Free energy of the spin-½ Heisenberg antiferromagnet in a field on the pyrochlore lattice with two types of bond at T = 5

The infinite pyrochlore lattice has sites A, B, C and D in each cell (x,y,z). With a bare letter meaning cell 0, the bonds of type 1 are the translates of A–C, A–C(0,−1,0), A–D, A–D(0,0,−1), B–C, B–C(1,−1,0), B–D and B–D(1,0,−1); those of type 2 are the translates of A–B, A–B(−1,0,0), C–D and C–D(0,1,−1). Each site has Pauli matrices σ = (X, Y, Z), and H is the sum of σᵢ·σⱼ over bonds of type 1, (1/4) σᵢ·σⱼ over bonds of type 2 and −Zᵢ over sites. Bound f = −T ln tr e^(−H/T) per site.

Bounds are rounded outwards (lower ones down, upper ones up). Gaps and their scale Δ come from the printed numbers, and Δ is rounded up.

Cover the lattice with copies of a tile of N sites. The product of their Gibbs states gives Nf ≤ −T ln tr e^(−H_tile/T) + ⟨cut bonds⟩ (Gibbs–Bogoliubov). For a lower bound, put bonds related by H's symmetries in one class, and divide each coupling in the tile by the share of its class that the tiles keep. H is then the mean of that tiling's symmetric images, and as f is concave in H, Nf is at least the scaled tile's free energy.

The tile 1 = A, 2 = B, 3 = C, 4 = D has these levels, with Sᶻ = ΣZᵢ/2.
total spin 0: −15/2, −3/2
total spin 1: −7/2, −1/2 (×2)
total spin 2: 9/2
These are without the field, which adds −2 Sᶻ.
The trace is e^(3/2) + e^(11/10) + e^(7/10) + 2e^(1/2) + 2e^(3/10) + … ≈ 21.562, and the cut bonds add 0.0667, so f ≤ −3.8219. Scaling 1–2, 1–3, 2–3, 1–4, 2–4, 3–4 by 2 makes the trace e^(3) + e^(9/5) + e^(7/5) + e^(1) + 3e^(3/5) + … ≈ 43.42, so f ≥ −4.7137.

These are the bounds from the tiles found to keep the most squared coupling, with times that leave out that search.
N | bonds kept | f ≥ | f ≤ | time
4 | 6 of 12 | −4.7137 | −3.8219 | 0.02 s
8 | 13 of 24 | −4.5619 | −3.8596 | 0.05 s
12 | 21 of 36 | −4.5180 | −3.8682 | 4 s

Now order the sites by z, then y, then x, then letter. Give each a shield, a few earlier sites, and let h be its bonds to earlier sites plus its field. By strong subadditivity, f is at least the mean over sites of ⟨h⟩ − T[S(site and shield) − S(shield)]. Each term alone is at least −T ln λmax(R), where R is e^(−h/T) traced over the site.
A has the earlier neighbours B(−1,0,0), C(0,−1,0), D(0,0,−1), and R has eigenvalues 2.027, 2.068, 2.205, 2.273, 2.416, 2.427, 2.578, 2.682. Its shield then grows by D(0,1,−1), C(1,−1,0).
B has the earlier neighbours A, C(1,−1,0), D(1,0,−1), and R has eigenvalues 2.027, 2.068, 2.205, 2.273, 2.416, 2.427, 2.578, 2.682. Its shield then grows by D(0,1,−1), D(1,1,−1).
C has the earlier neighbours B, A, D(0,1,−1), and R has eigenvalues 2.027, 2.068, 2.205, 2.273, 2.416, 2.427, 2.578, 2.682. Its shield then grows by D(0,2,−1), D(−1,2,−1).
D has the earlier neighbours C, B, A, and R has eigenvalues 2.027, 2.068, 2.205, 2.273, 2.416, 2.427, 2.578, 2.682. Its shield then grows by D(1,−1,0), D(0,−1,0).
So −(5/4) ln(2.682 × 2.682 × 2.682 × 2.682) gives f ≥ −4.94. The Markov entropy decomposition instead minimizes that mean over density matrices that agree wherever their images under H's symmetries overlap, with shields grown to k sites. Its gap to the best tiling's f ≤ −3.8682 is given relative to Δ = 0.669, the most that the best lower bound lets f lie below −T ln 2.
k | unknown averages | f ≥ | gap/Δ | time
3 | 31 | −4.1379 | 40% | 0.3 s
4 | 307 | −4.1339 | 40% | 2 s
5 | 1335 | −4.1338 | 40% | 8 s

These are some uncertified averages in the density matrices that attain those bounds, with a dash where none of them holds the sites.
average | k = 3 | k = 4 | k = 5
⟨XX⟩ on A, C | −0.215 | −0.209 | −0.209
⟨ZZ⟩ on A, C | −0.206 | −0.199 | −0.199
⟨XX⟩ on A, B | 0.048 | 0.031 | 0.030
⟨ZZ⟩ on A, B | 0.055 | 0.037 | 0.037
⟨Z⟩ on A | 0.088 | 0.088 | 0.088
⟨ZZ⟩ on A, D(0,1,−1) | −0.096 | −0.006 | −0.004
⟨ZZ⟩ on B(−1,0,0), D(0,1,−1) | – | −0.005 | 0.003
⟨ZZ⟩ on C(0,−1,0), D(0,1,−1) | – | 0.028 | 0.023
⟨ZZ⟩ on D(0,0,−1), D(0,1,−1) | – | 0.015 | 0.012

With translations as the only lattice symmetry, k = 3 gives −4.1423. For comparison, the high-temperature series −T ln 2 − (115/32)T⁻¹ + (111/64)T⁻² + (1615/3072)T⁻³ is no bound. It is set beside the bounds on f here.
T | k = 3 ≥ | tiles ≤ | series
20 | −14.040 | −13.973 | −14.038
10 | −7.277 | −7.145 | −7.273
5 | −4.138 | −3.868 | −4.111
5/2 | −3.042 | −2.448 | −2.859
5/4 | −3.064 | −2.011 | −2.362